Two strictly correlated electrons in a nanocrystal of 12 cubes

In continuous space, the density ρ is constant on unit cubes, listed with their lowest corners: A (1,0,0) 0.1, B (2,0,0) 0.2, C (2,0,1) 0.2, D (0,0,2) 0.1, E (1,0,2) 0.1, F (2,0,2) 0.3, G (3,0,2) 0.2, H (0,1,2) 0.2, J (1,1,2) 0.1, K (1,1,3) 0.1, L (2,1,3) 0.3, M (3,1,3) 0.1. Pairs at distance d repel with w = 1/d. V is the least mean repulsion of any plan, a joint distribution of the 2 positions with density ρ.

Bounds on V are rounded outwards (lower ones down, upper ones up). Gaps come from the printed numbers.

With ∫rρ = (4.3, 1.8, 4.7) and ∫r²ρ = 26.40, the mean d² of a pair is at most 2(26.40 − 43.82/2) = 8.98, which would need a fixed centre of mass. As w is falling and convex in d², V ≥ 0.333.

A plan on cell centres becomes a continuous one, with the same distances, when all particles slide together across their cells. This one gives V ≤ 0.402:
probability | cells | d² | repulsion, rounded
0.1 | AF | 5 | 0.447
0.2 | BL | 10 | 0.316
0.1 | CK | 6 | 0.408
0.1 | CL | 5 | 0.447
0.1 | DG | 9 | 0.333
0.1 | EM | 6 | 0.408
0.2 | FH | 5 | 0.447
0.1 | GJ | 5 | 0.447

For a lower bound, take any plan and round each coordinate up or down at random, independently and without bias, to a mesh of spacing h. That adds a variance of h²/6 on average, so if w″ ≤ κ the repulsion rises by at most κh²/6 for each pair and axis, or κh²/2 in all. Lowering 1/d to (3c² − d²)/(2c³) for d < c makes κ = 2/c³. Whatever the plan, each cell's weight goes equally to its corners, giving node occupations m. So for any potential u on the nodes, the rounded plan costs at least the mesh bound, Σmu + min(repulsion − Σu), minimized over all their configurations. For h = 1 and c = 2.9, with an optimal u rounded:
y = 0, z = 0, x = 1, 2, 3: m = 0.0125, 0.0375, 0.025; u = 0, 0.032, 0.017
y = 1, z = 0, x = 1, 2, 3: m = 0.0125, 0.0375, 0.025; u = 0.01, 0.049, 0.032
y = 0, z = 1, x = 1, 2, 3: m = 0.0125, 0.0625, 0.05; u = 0.064, 0.103, 0.088
y = 1, z = 1, x = 1, 2, 3: m = 0.0125, 0.0625, 0.05; u = 0.086, 0.132, 0.115
y = 0, z = 2, x = 0, 1, 2, 3, 4: m = 0.0125, 0.025, 0.075, 0.0875, 0.025; u = 0.034, 0.108, 0.169, 0.142, 0.063
y = 1, z = 2, x = 0, 1, 2, 3, 4: m = 0.0375, 0.0625, 0.0875, 0.0875, 0.025; u = 0.049, 0.125, 0.209, 0.177, 0.078
y = 2, z = 2, x = 0, 1, 2: m = 0.025, 0.0375, 0.0125; u = 0.025, 0.091, 0.147
y = 0, z = 3, x = 0, 1, 2, 3, 4: m = 0.0125, 0.025, 0.05, 0.0625, 0.025; u = 0.026, 0.118, 0.168, 0.143, 0.077
y = 1, z = 3, x = 0, 1, 2, 3, 4: m = 0.0375, 0.075, 0.1125, 0.1125, 0.0375; u = 0.04, 0.139, 0.185, 0.168, 0.092
y = 2, z = 3, x = 0, 1, 2, 3, 4: m = 0.025, 0.05, 0.0625, 0.05, 0.0125; u = 0.026, 0.092, 0.146, 0.126, 0.06
y = 1, z = 4, x = 1, 2, 3, 4: m = 0.0125, 0.05, 0.05, 0.0125; u = 0.063, 0.102, 0.085, 0.045
y = 2, z = 4, x = 1, 2, 3, 4: m = 0.0125, 0.05, 0.05, 0.0125; u = 0.047, 0.075, 0.065, 0.02
Rounded down, Σmu is 0.2297 and the minimum is 0.0985, with particles at (3, 1, 2) and (0, 0, 3).

Finer meshes, with upper bounds from sliding plans across cells of side h (the best of which stands for V in gap/V), give
h | nodes | c | mesh bound | κh²/2, rounded up | V ≥ | V ≤ | gap/V | time
1 | 48 | 2.9 | 0.328 | 0.042 | 0.286 | 0.402 | 32% | 0.02 s
1/2 | 215 | 2.7 | 0.350 | 0.013 | 0.337 | 0.375 | 10% | 0.09 s
1/3 | 574 | 2.6 | 0.3566 | 0.0064 | 0.3502 | 0.3691 | 5.1% | 0.4 s
1/4 | 1197 | 2.6 | 0.3580 | 0.0036 | 0.3544 | 0.3672 | 3.5% | 2 s

Averages over the finest plan (uncertified):
one electron in | its partner's position | distance
A, around (1.5, 0.5, 0.5) | (2.7, 1.1, 3.1) | 3.0
B, around (2.5, 0.5, 0.5) | (2.1, 1.1, 3.2) | 2.9
C, around (2.5, 0.5, 1.5) | (2.0, 1.5, 3.6) | 2.6
D, around (0.5, 0.5, 2.5) | (3.1, 0.9, 2.5) | 2.7
E, around (1.5, 0.5, 2.5) | (3.4, 1.2, 2.6) | 2.6
F, around (2.5, 0.5, 2.5) | (1.2, 1.3, 2.1) | 2.6
G, around (3.5, 0.5, 2.5) | (1.0, 1.1, 2.5) | 2.7
H, around (0.5, 1.5, 2.5) | (2.9, 0.4, 2.5) | 2.7
J, around (1.5, 1.5, 2.5) | (3.4, 0.2, 2.2) | 2.6
K, around (1.5, 1.5, 3.5) | (2.7, 0.5, 1.5) | 2.7
L, around (2.5, 1.5, 3.5) | (2.1, 0.4, 1.1) | 2.9
M, around (3.5, 1.5, 3.5) | (1.6, 0.5, 2.2) | 2.6